Binary alloy on the simple cubic lattice, with V₁, V₂, V₃, W₁ and W₂

The infinite simple cubic lattice consists of the integer points (x, y, z), with metric R² = x² + y² + z². Each site has an occupation n = 0 or 1, and H = Σ V nᵢnⱼ + Σ W nᵢnⱼnₖ, counting each pair once, with couplings labelled by symmetry class. A solute atom has n = 1, and a host atom n = 0. W₁ acts on every image of the right triangle (0,0,0), (1,0,0), (0,1,0) (12 per site). W₂ acts on every image of the straight row (0,0,0), (1,0,0), (2,0,0) (3 per site).

class | R² | example | pairs per site
1 | 1 | (0,0,0) to (1,0,0) | 3
2 | 2 | (0,0,0) to (1,1,0) | 6
3 | 3 | (0,0,0) to (1,1,1) | 4

Bound the least energy per site E₀ at each concentration θ from 0 to 1, for (V₁, V₂, V₃, W₁, W₂) = (20, 9, 1, 2, −1) and (3, 2, 1, 1, −1).

With spatial averages θ = ⟨n⟩, P = ⟨nᵢnⱼ⟩ and T = ⟨nᵢnⱼnₖ⟩, the energy per site is E = 3V₁P₁ + 6V₂P₂ + 4V₃P₃ + 12W₁T₁ + 3W₂T₂. An inequality that holds in every state of a small cluster can be averaged over all the cluster's symmetry images. That makes it a linear constraint on these moments in any configuration, periodic or not. Below, a, b, c, … are the values on a cluster's sites, in order, and brackets give the classes of their pairs. Coexisting domains of two structures attain the chord between their points (θ, E). Kanamori's method proves a chord to be E₀ by writing E minus the chord as a sum of nonnegative terms.

For (20, 9, 1, 2, −1), E = 60P₁ + 54P₂ + 4P₃ + 24T₁ − 3T₂. A search of periodic cells suggests these structures, with moments (θ, P₁, P₂, P₃, T₁, T₂):
I: the pure host; (0, 0, 0, 0, 0, 0); E = 0
II: solute atoms only at (0,0,0), with periods (2,0,0), (0,2,0), (0,0,2) (8-site cell, space group Pm-3m); (1/8, 0, 0, 0, 0, 0); E = 0
III: solute atoms only at (0,0,0), with periods (1,1,1), (1,−1,1), (−1,1,1) (4-site cell, space group Im-3m); (1/4, 0, 0, 1/4, 0, 0); E = 1
IV: solute atoms only at (0,0,0), (1,0,0), (0,1,1), with periods (2,0,0), (0,2,0), (0,0,2) (8-site cell, space group P4/mmm); (3/8, 1/12, 1/12, 1/4, 0, 1/12); E = 41/4
V: solute atoms only where y + z ≡ 0 mod 2 (2-site cell, space group P4/mmm); (1/2, 1/6, 1/6, 1/2, 0, 1/6); E = 41/2
VI: host atoms only at (0,0,0), (0,1,0), (1,0,1), with periods (2,0,0), (0,2,0), (0,0,2) (8-site cell, space group P4/mmm); (5/8, 1/3, 1/3, 1/2, 1/8, 1/3); E = 42
VII: host atoms only at (0,0,0), with periods (1,1,1), (1,−1,1), (−1,1,1) (4-site cell, space group Im-3m); (3/4, 1/2, 1/2, 3/4, 1/4, 1/2); E = 129/2
VIII: host atoms only at (0,0,0), with periods (2,0,0), (0,2,0), (0,0,2) (8-site cell, space group Pm-3m); (7/8, 3/4, 3/4, 3/4, 5/8, 3/4); E = 405/4
IX: the pure solute; (1, 1, 1, 1, 1, 1); E = 139

On the straight row a (0,0,0), b (1,0,0), c (2,0,0) [ab, bc in class 1; abc in T₂], ⟨ab(1−c) + bc(1−a)⟩ = 2P₁ − 2T₂, so L₁ = P₁ − T₂ ≥ 0.
Chord I–II is exact, as E = 3L₁ + 57P₁ + 54P₂ + 4P₃ + 24T₁ ≥ 0.
On the cube a (0,0,0), b (1,0,0), c (0,1,0), d (1,1,0), e (0,0,1), f (1,0,1), g (0,1,1), k (1,1,1) [ab, ac, ae, bd, bf, cd, cg, dk, ef, eg, fk, gk in class 1; ad, af, ag, bc, be, bk, ce, ck, df, dg, ek, fg in 2; ak, bg, cf, de in 3], the integer N = a+b+c+d+e+f+g+k has ⟨N⟩ = 8θ and ⟨N²⟩ = 8θ + 24P₁ + 24P₂ + 8P₃, so (N−1)(N−2) ≥ 0 gives L₂ = 1 − 8θ + 12P₁ + 12P₂ + 4P₃ ≥ 0.
Chord II–III is exact, as E − (8θ − 1) = 3L₁ + L₂ + 45P₁ + 42P₂ + 24T₁ ≥ 0.
On the regular tetrahedron a (0,0,0), b (1,1,0), c (1,0,1), d (0,1,1) [all pairs in class 2], N = a+b+c+d has ⟨N⟩ = 4θ and ⟨N²⟩ = 4θ + 12P₂, so (N−1)(N−2) ≥ 0 gives L₃ = 1 − 4θ + 6P₂ ≥ 0.
On the square a (0,0,0), b (1,0,0), c (0,1,0), d (1,1,0) [ab, ac, bd, cd in 1; ad, bc in 2], N = a+b+c+d has ⟨N⟩ = 4θ and ⟨N²⟩ = 4θ + 8P₁ + 4P₂, so (N−1)(N−2) ≥ 0 gives L₄ = 1 − 4θ + 4P₁ + 2P₂ ≥ 0.
On the sites of L₂, N = a+b+c+d+e+f+g+k has ⟨N⟩ = 8θ and ⟨N²⟩ = 8θ + 24P₁ + 24P₂ + 8P₃, so (N−2)(N−3) ≥ 0 gives L₅ = 3 − 16θ + 12P₁ + 12P₂ + 4P₃ ≥ 0.
Chord III–IV is exact, as E − (74θ − 35/2) = 3L₁ + (13/4)L₃ + (45/4)L₄ + L₅ + 24T₁ ≥ 0.
On the sites of L₂, N = a+b+c+d+e+f+g+k has ⟨N⟩ = 8θ and ⟨N²⟩ = 8θ + 24P₁ + 24P₂ + 8P₃, so (N−3)(N−4) ≥ 0 gives L₆ = 3 − 12θ + 6P₁ + 6P₂ + 2P₃ ≥ 0.
Chord IV–V is exact, as E − (82θ − 41/2) = 3L₁ + (13/4)L₃ + (45/4)L₄ + 2L₆ + 24T₁ ≥ 0.
On (0,0,0), (1,0,0), (0,1,0) [ab, ac in 1; bc in 2; abc in T₁], L₇ = ⟨(1−a)(1−b)(1−c)⟩ = 1 − 3θ + 2P₁ + P₂ − T₁ ≥ 0.
On the sites of L₃, N = a+b+c+d has ⟨N⟩ = 4θ and ⟨N²⟩ = 4θ + 12P₂, so (N−2)(N−3) ≥ 0 gives L₈ = 3 − 8θ + 6P₂ ≥ 0.
On the square a (0,0,0), b (1,0,0), c (0,1,0), d (1,1,0), add these lines, whose means follow the arrows:
  a + b + c + d → 4θ
  −2(ab + ac + bd + cd) → −8P₁
  −2(ad + bc) → −4P₂
  3(abc + abd + acd + bcd) → 12T₁
Over 2⁴ states the least sum is 0, so L₉ = θ − 2P₁ − P₂ + 3T₁ ≥ 0.
On the sites of L₂, N = a+b+c+d+e+f+g+k has ⟨N⟩ = 8θ and ⟨N²⟩ = 8θ + 24P₁ + 24P₂ + 8P₃, so (N−4)(N−5) ≥ 0 gives L₁₀ = 5 − 16θ + 6P₁ + 6P₂ + 2P₃ ≥ 0.
Chord V–VI is exact, as E − (172θ − 131/2) = 3L₁ + (183/4)L₇ + (13/4)L₈ + (93/4)L₉ + 2L₁₀ ≥ 0.
On the sites of L₂, N = a+b+c+d+e+f+g+k has ⟨N⟩ = 8θ and ⟨N²⟩ = 8θ + 24P₁ + 24P₂ + 8P₃, so (N−5)(N−6) ≥ 0 gives L₁₁ = 15 − 40θ + 12P₁ + 12P₂ + 4P₃ ≥ 0.
Chord VI–VII is exact, as E − (180θ − 141/2) = 3L₁ + (183/4)L₇ + (13/4)L₈ + (93/4)L₉ + L₁₁ ≥ 0.
On (0,0,0), (1,1,0) [in class 2], L₁₂ = ⟨(1−a)(1−b)⟩ = 1 − 2θ + P₂ ≥ 0.
On the sites of L₇, ⟨b(1−a)(1−c) + c(1−a)(1−b)⟩ = 2θ − 2P₁ − 2P₂ + 2T₁, so L₁₃ = θ − P₁ − P₂ + T₁ ≥ 0.
On the sites of L₂, N = a+b+c+d+e+f+g+k has ⟨N⟩ = 8θ and ⟨N²⟩ = 8θ + 24P₁ + 24P₂ + 8P₃, so (N−6)(N−7) ≥ 0 gives L₁₄ = 21 − 48θ + 12P₁ + 12P₂ + 4P₃ ≥ 0.
Chord VII–VIII is exact, as E − (294θ − 156) = 3L₁ + 69L₇ + 66L₁₂ + 93L₁₃ + L₁₄ ≥ 0.
On (0,0,0), (1,1,1) [in class 3], L₁₅ = ⟨(1−a)(1−b)⟩ = 1 − 2θ + P₃ ≥ 0.
Chord VIII–IX is exact, as E − (302θ − 163) = 3L₁ + 81L₇ + 78L₁₂ + 105L₁₃ + 4L₁₅ ≥ 0.

The formation energies E − 139θ are −139/8 (II), −135/4 (III), −335/8 (IV), −49 (V), −359/8 (VI), −159/4 (VII) and −163/8 (VIII). A linear program at fixed θ also bounds E₀, starting from the range that the one-site moment leaves each term alone (Fréchet's inequalities). The table gives its bound at the θ of II, III, IV, V, VI, VII and VIII as larger clusters are admitted, and the worst gap there, relative to the 93/8 by which V beats a random arrangement with the same θ, which has E = 257/8.

θ | 1/8 | 1/4 | 3/8 | 1/2 | 5/8 | 3/4 | 7/8 | gap
each term alone (Fréchet) | −3/8 | −3/4 | −9/8 | −3/2 | 221/8 | 251/4 | 807/8 | 189%
plus L on ≤ 3 sites | 0 | 0 | 57/16 | 57/4 | 517/16 | 127/2 | 405/4 | 83%
plus L on ≤ 4 sites | 0 | 0 | 37/4 | 37/2 | 41 | 127/2 | 405/4 | 17%
plus L on ≤ 8 sites | 0 | 1 | 41/4 | 41/2 | 42 | 129/2 | 405/4 | 0

For (3, 2, 1, 1, −1), E = 9P₁ + 12P₂ + 4P₃ + 12T₁ − 3T₂. The candidates are:
I: θ = 0, E = 0
II: θ = 1/8, E = 0
X: solute atoms only at (0,0,0), with periods (1,0,0), (0,2,0), (0,0,2) (4-site cell, space group P4/mmm); (1/4, 1/12, 0, 0, 0, 1/12); E = 1/2
IV: θ = 3/8, E = 5/2
V: θ = 1/2, E = 5
VI: θ = 5/8, E = 19/2
VII: θ = 3/4, E = 15
VIII: θ = 7/8, E = 24
IX: θ = 1, E = 34

Chord I–II is exact, as E = 3L₁ + 6P₁ + 12P₂ + 4P₃ + 12T₁ ≥ 0.
Chord II–X is exact, as E − (4θ − 1/2) = 3L₁ + (1/2)L₂ + 6P₂ + 2P₃ + 12T₁ ≥ 0.
On the cube a (0,0,0), b (1,0,0), c (0,1,0), d (1,1,0), e (0,0,1), f (1,0,1), g (0,1,1), k (1,1,1), add:
  −3(a + b + c + d + e + f + g + k) → −24θ
  ad + af + ag + bc + be + bk + ce + ck + df + dg + ek + fg → 12P₂
  2(ak + bg + cf + de) → 8P₃
  2(abc + abd + abe + abf + acd + ace + acg + aef + aeg + bcd + bdf + bdk + bef + bfk + cdg + cdk + ceg + cgk + dfk + dgk + efg + efk + egk + fgk) → 48T₁
Over 2⁸ states the least sum is −6, so L₁₆ = 3 − 12θ + 6P₂ + 4P₃ + 24T₁ ≥ 0.
Chord X–IV is exact, as E − (16θ − 7/2) = 3L₁ + (1/2)L₃ + (1/2)L₅ + (1/2)L₁₆ ≥ 0.
Chord IV–V is exact, as E − (20θ − 5) = 3L₁ + (1/2)L₃ + L₆ + (1/2)L₁₆ ≥ 0.
Chord V–VI is exact, as E − (36θ − 13) = 3L₁ + (3/2)L₇ + (1/2)L₈ + (9/2)L₉ + 2L₁₀ ≥ 0.
Chord VI–VII is exact, as E − (44θ − 18) = 3L₁ + (3/2)L₇ + (1/2)L₈ + (9/2)L₉ + L₁₁ ≥ 0.
Chord VII–VIII is exact, as E − (72θ − 39) = 3L₁ + 6L₇ + 12L₁₂ + 18L₁₃ + L₁₄ ≥ 0.
Chord VIII–IX is exact, as E − (80θ − 46) = 3L₁ + 18L₇ + 24L₁₂ + 30L₁₃ + 4L₁₅ ≥ 0.
The formation energies E − 34θ are −17/4 (II), −8 (X), −41/4 (IV), −12 (V), −47/4 (VI), −21/2 (VII) and −23/4 (VIII). At θ = 3/4 the linear program's bound, with Fréchet's inequalities always kept, drops from 15 to 57/4 without L₁. No other single L matters there.

The searches whose results were kept took 1 s.